Two bosons and an impurity in a one-dimensional trap

Two identical bosons A of mass 1 and an atom B of mass 3 move on a continuous line, each in a harmonic trap with ħ = ω = 1. Pairs repel by gδ(x − x′), with g(AA) = 10 and g(AB) = 5. E is the second level of odd parity of the internal motion, without the centre of mass's ½.

Bounds are rounded outwards (lower ones down, upper ones up). Gaps come from the printed numbers.

In mass-scaled coordinates this is a plane oscillator, where a pair of reduced mass μ makes a δ line of strength γ = g√μ: 10√(1/2) = 7.0711 for AA and 5√(3/4) = 4.3301 for AB. Each ordering fills a wedge of angle φ, with cos²φ = (1/2) × (3/4)/1² = 3/8 (52.24°) for AAB and cos²φ = (3/4) × (3/4)/3² = 1/16 (75.52°) for ABA. Free levels are 2, 4, 4, 6, 6, 6, 8, 8, …, and hard cores on all three pairs give 1 + 360°/75.52° in ABA, so 4 ≤ E ≤ 5.767.

In the free states with (3, 0) and (1, 2) quanta along and across AA, √π V = 7.0711 × [[1, 0], [0, 1/2]] + 2 × 4.3301 × [[0.2725, −0.0254], [−0.0254, 0.5830]] ≈ [[9.431, −0.220], [−0.220, 8.584]], with eigenvalues 8.530 and 9.485, so first order estimates 4 + 8.530/√π = 8.813, beyond even the hard-core value.

Weinstein weakens each line by letting it act on only n Hermite modes. With G their free resolvent, each negative eigenvalue of 1/γ + G(ε) is a level lifted above ε. Take ε = 4.74 and the mode x exp(−x²/2), which leaves 3.24 for the motion across. On one line G = Γ(−1.37)/2Γ(−0.87) = −0.169038. Between lines whose directions differ by θ, √π G = Σⱼ C(2j, j) 4⁻ʲ cos²ʲ⁻¹θ (cos²θ − 2j sin²θ)/(2j + 2 − ε):
AA and AB, θ = 52.24°: √(3/8) × [−1/2.74 + (7/16)/0.74 − (153/512)/1.26 − (1215/8192)/3.26 − 0.0667/5.26 + …], so the whole series gives G = −0.025903
AB and the other AB, θ = 180° − 75.52°: −√(1/16) × [−1/2.74 + (29/32)/0.74 − (177/2048)/1.26 − 0.00679/3.26 − 0.000497/5.26 + …], so G = −0.111276.
On AA and the normalized sum of the AB modes (whose coupling to AA gains √2), 1/γ + G = [[0.141421 − 0.169038, −0.036632], [−0.036632, 0.230940 − 0.169038 − 0.111276]], with eigenvalues −0.077 and −0.00028. Of three free levels under 4.74, one can stay, so E ≥ 4.74. At 4.79, [[0.009, −0.057], [−0.057, −0.003]] lifts one of three, too few.

Rayleigh–Ritz with polynomials in each wedge's polar coordinates gives upper bounds. Gaps are relative to the shift from 4, about 1.41.
n | trial functions | lower | upper | gap | time
1 | hard cores | 4.74 | 5.77 | 73% | 70 ms
2 | hard cores | 5.39 | 5.77 | 27% | 80 ms
4 | 40 | 5.40702 | 5.40751 | 0.035% | 90 ms
8 | 84 | 5.4070868 | 5.4070921 | 0.00038% | 0.12 s
16 | 180 | 5.40709121 | 5.40709189 | 4.8×10⁻⁵% | 0.23 s
So 5.40709121 ≤ E ≤ 5.40709189. Eight modes give 4.506 without AA (whose trial ⟨V⟩ is 0.025) and 4.777 without AB (whose trial ⟨V⟩ is 0.279).

The same methods enclose the other low levels of this symmetry.
level | free | bounds (lower at n = 8) | all cores hard
lowest | 2 | [3.885614, 3.885699] | 1 + 180°/52.24° ≈ 4.446 in AAB
third | 4 | [5.80440, 5.80484] | 3 + 180°/52.24° ≈ 6.446 in AAB
fourth | 6 | [7.201685, 7.201688] | 3 + 360°/75.52° ≈ 7.767 in ABA
fifth | 6 | [7.391496, 7.391524] | 1 + 360°/52.24° ≈ 7.891 in AAB
sixth | 6 | [7.7357, 7.7372] | 5 + 180°/52.24° ≈ 8.446 in AAB

Scaling all couplings:
g(AA), g(AB) | lower at n = 16 | upper
1, 0.5 | 4.4216763 | 4.4216770
5, 2.5 | 5.1489927 | 5.1489940
20, 10 | 5.5726065 | 5.5726068
100, 50 | 5.7256911 | 5.7256913